Enclosing the natural occupation numbers of GeH₃⁺

GeH₃⁺ is trigonal planar, in the yz plane with one bond along z. It has Ge–H = 1.53 Å. Ĥ is the Coulomb Hamiltonian of 6 electrons (28 more are frozen) in 7 orbitals: 5a₁′² 4e′⁴ of Hartree–Fock (RHF) in cc-pVDZ, and the 4 virtual combinations closest to the STO-3G space. Its rounded integrals define a finite-basis problem, not the continuum one. Energies are in mEh, with totals counted from E(RHF) = −2076.761 Eh. The Fock levels are 5a₁′ −987 (64% on Ge), 4e′ −751 (55% on H), 3a₂″ −181 (100% on Ge), 6a₁′ 22 (65% on H) and 5e′ 203 (56% on Ge). Percentages are uncertified weights of orbitals on sets of like atoms and, below, of vectors in excitations i → a of the RHF determinant (only the largest are listed).

ψ is the lowest of 152 ¹A₁ states (in C₂v), and n₁ ≥ … ≥ n₇ are the eigenvalues of its spin-summed one-electron density matrix. Given sharp floors L under its energy and β under the next level, bound them from the energies E and occupations of trial states φ: the normalized Møller–Plesset wavefunctions through a given order. Bounds are rounded outwards. Widths are taken from the printed bounds; other table entries, intermediate steps and diagnostics use unrounded values.

As an exception, sums of occupations come from their rounded bounds. The margin (±) from Weyl's inequality is rounded up.

The second ¹A₁ level (61% 4e′ → 6a₁′), rounded down, is β = 442. A verified Cholesky factorization of Ĥ − β plus a rank-one term proves that only ψ lies below it (this step needs the whole matrix, and is not timed below). A converged Temple bound gives L ≈ −47.4704. By Eckart, the angle between φ and ψ has sin²θ ≤ (E − L)/(β − L). Half of any orbital's occupation is a probability, sin²α, and no measurement separates two states by more than their angle, so α moves by at most θ. By min–max this holds for each n_k.

Order 2 lies 1.3813 above L, so θ ≤ arcsin √(1.3813/489.470) ≈ 0.05315. Its n₄ = 0.0270 has α = 0.1164, so ψ's lies between 2 sin²(0.1164 − θ) and 2 sin²(0.1164 + θ), in [0.007, 0.057]. Its n₃ = 1.9776 has α = 1.4648, so ψ's lies between 2 sin²(1.4648 − θ) and 2 sin²(1.4648 + θ), in [1.949, 1.995]. Weyl's inequality with the trace distance gives only n₄ = 0.0270 ± 0.107, which does not even prove it positive. The last column divides by the uncertified true n₄ = 0.0386.
φ | dimension | ms to find φ | E − L | θ ≤ | true θ (uncertified) | n₃ of φ | of ψ | n₄ of φ | of ψ | width/n₄
RHF | 1 | <0.1 | 47.5 | 0.317 | 0.20 | 2 | [1.806, 2] | 0 | [0, 0.194] | 5.0
order 1 | 35 | 0.3 | 7.16 | 0.122 | 0.083 | 1.9878 | [1.921, 2] | 0.0144 | [0, 0.084] | 2.2
order 2 | 130 | 0.4 | 1.38 | 0.0532 | 0.037 | 1.9776 | [1.949, 1.995] | 0.0270 | [0.007, 0.057] | 1.3
order 3 | 152 | 0.5 | 0.300 | 0.0248 | 0.017 | 1.9725 | [1.959, 1.983] | 0.0334 | [0.021, 0.048] | 0.70
order 4 | 152 | 0.6 | 0.0696 | 0.0120 | 0.0085 | 1.9703 | [1.964, 1.976] | 0.0363 | [0.030, 0.043] | 0.34
order 6 | 152 | 0.7 | 0.00421 | 0.00294 | 0.0021 | 1.9688 | [1.9673, 1.9703] | 0.0382 | [0.0365, 0.0398] | 0.085
order 8 | 152 | 0.9 | 0.000276 | 0.000751 | 0.00055 | 1.9686 | [1.96819, 1.96894] | 0.0385 | [0.03812, 0.03896] | 0.022

With order 8's θ ≤ 0.000751:
occupation | φ's natural orbital | in φ | α | in ψ
n₁ | 100% 5a₁′ | 1.97921 | 1.46866 | [1.97890, 1.97952]
n₂, n₃ | 100% 4e′ | 1.96857 | 1.44510 | [1.96819, 1.96894]
n₄ | 100% 6a₁′ | 0.03854 | 0.13927 | [0.03812, 0.03896]
n₅, n₆ | 100% 5e′ | 0.01871 | 0.09689 | [0.01842, 0.01901]
n₇ | 100% 3a₂″ | 0.00769 | 0.06205 | [0.00750, 0.00788]

The weak occupations, from n₄ on, add up to [0.0824, 0.0849], while 6 less the others gives [0.0826, 0.0848]. Between 0.02 and 1.98, a common rule for choosing active orbitals, lie n₁ to n₄, and provably no others. Lowering L by 0.1 would widen n₄ to [0.031, 0.047], by 1 to [0.017, 0.068] and by 10 to [0, 0.155].

Varying Ge–H, with new orbitals, order 8 gives:
Ge–H | E − L | β − L | θ ≤ | n₃ of φ | of ψ | n₄ of φ | of ψ
1.30 Å | 7.21×10⁻⁵ | 594 | 0.000349 | 1.9817 (4e′) | [1.98159, 1.98187] | 0.0205 (6a₁′) | [0.02036, 0.02065]
1.53 Å | 0.000276 | 489 | 0.000751 | 1.9686 (4e′) | [1.96819, 1.96894] | 0.0385 (6a₁′) | [0.03812, 0.03896]
1.80 Å | 0.00173 | 341 | 0.00226 | 1.9375 (4e′) | [1.9358, 1.9391] | 0.0804 (6a₁′) | [0.0786, 0.0823]
2.10 Å | 0.0107 | 206 | 0.00723 | 1.8692 (4e′) | [1.861, 1.877] | 0.1737 (6a₁′) | [0.165, 0.182]
2.40 Å | 0.0329 | 115 | 0.0170 | 1.7515 (4e′) | [1.728, 1.774] | 0.3308 (6a₁′) | [0.306, 0.357]

So n₄ rises at each step from 1.30 Å to 2.40 Å.